Casimir inequalities for the spin-½ Heisenberg bond-alternating chain

Each cell n ∈ ℤ has spins aₙ and bₙ of length ½ (ħ = 1), and

H = Σₙ [2 aₙ·bₙ + bₙ·aₙ₊₁].

Bound the ground-state energy per cell, e, in exact rationals by adding angular momenta.

Bounds and percentage ranges are rounded outwards (lower ends down, upper ends up). The gap and percentages come from the printed bounds.

Averaged over n, let x = ⟨aₙ·bₙ⟩ and y = ⟨bₙ·aₙ₊₁⟩, so that e = 2x + y. A block here is two groups of spins, with one coupling inside each and one between them. The pairs in a group of total length A add up to [A(A + 1) − Σs(s + 1)]/2, and groups of lengths A ≥ B have a scalar product in [−B(A + 1), AB]. A block's lowest level is a linear inequality on the means, and a linear program combines these.

Single bonds give x ≥ −3/4 and y ≥ −3/4, so e ≥ −3/2 − 3/4 = −9/4 = −2.25.

Blocks of three spins:
- b₁·(a₁ + a₂) ≥ −½×(1 + 1), so x + y ≥ −1 (the last optimum had −3/2).
Then e = x + (x + y) ≥ −3/4 − 1 = −7/4 = −1.75. An optimal point is x = −3/4, y = −1/4. Such blocks of four, five or six gain nothing in x and y alone.

All two-group blocks of up to six among seven consecutive spins (ordered a₁, b₁, a₂, …), with 9 unknowns, stay at −7/4.

From above, take products of blocks in which two groups at full length are coupled to their least total spin. The projection theorem gives the moments, and a bond between blocks has their product. Periods of 1, 2, 3 and 4 cells were searched.
- Single spins, repeated every cell: point a₁ up and b₁ down. Then x = −1/4 and y = −1/4, so e ≤ −3/4 = −0.75.
- Pairs, repeated every cell: couple a₁ with b₁ to a singlet, so that ⟨a₁·b₁⟩ = −3/4. Then x = −3/4 and y = 0, so e ≤ −3/2 = −1.5.
- Up to five spins: nothing lower was found.

Numerically, weighted clusters of 13 spins certify e ≥ −1.55395 (0.9 s for the best cluster tried), and a matrix-product state of bond dimension 32 certifies e ≤ −1.55386 (0.3 s). The gap between the rational bounds −7/4 and −3/2 is 0.250, about 16% of |e| ≈ 1.55386. By the numerical bounds, the rational lower bound's own error is 78 to 79% of that gap.

The matrix-product state has x = −0.719 and y = −0.116 (uncertified). Its excess over −7/4 is the sum of each inequality's slack times its multiplier:

inequality | slack | multiplier | product
x ≥ −3/4 | 0.031 | 1 | 0.031
x + y ≥ −1 | 0.165 | 1 | 0.165

These products, from the rounded means, add up to 0.196.

With coupling J on the y bonds, e = 2x + Jy. The inequalities above give:

J | optimal x, y | e ≥
0 to 2 | −3/4, −1/4 | −3/2 − (1/4)J
2 to 8 | −1/4, −3/4 | −1/2 − (3/4)J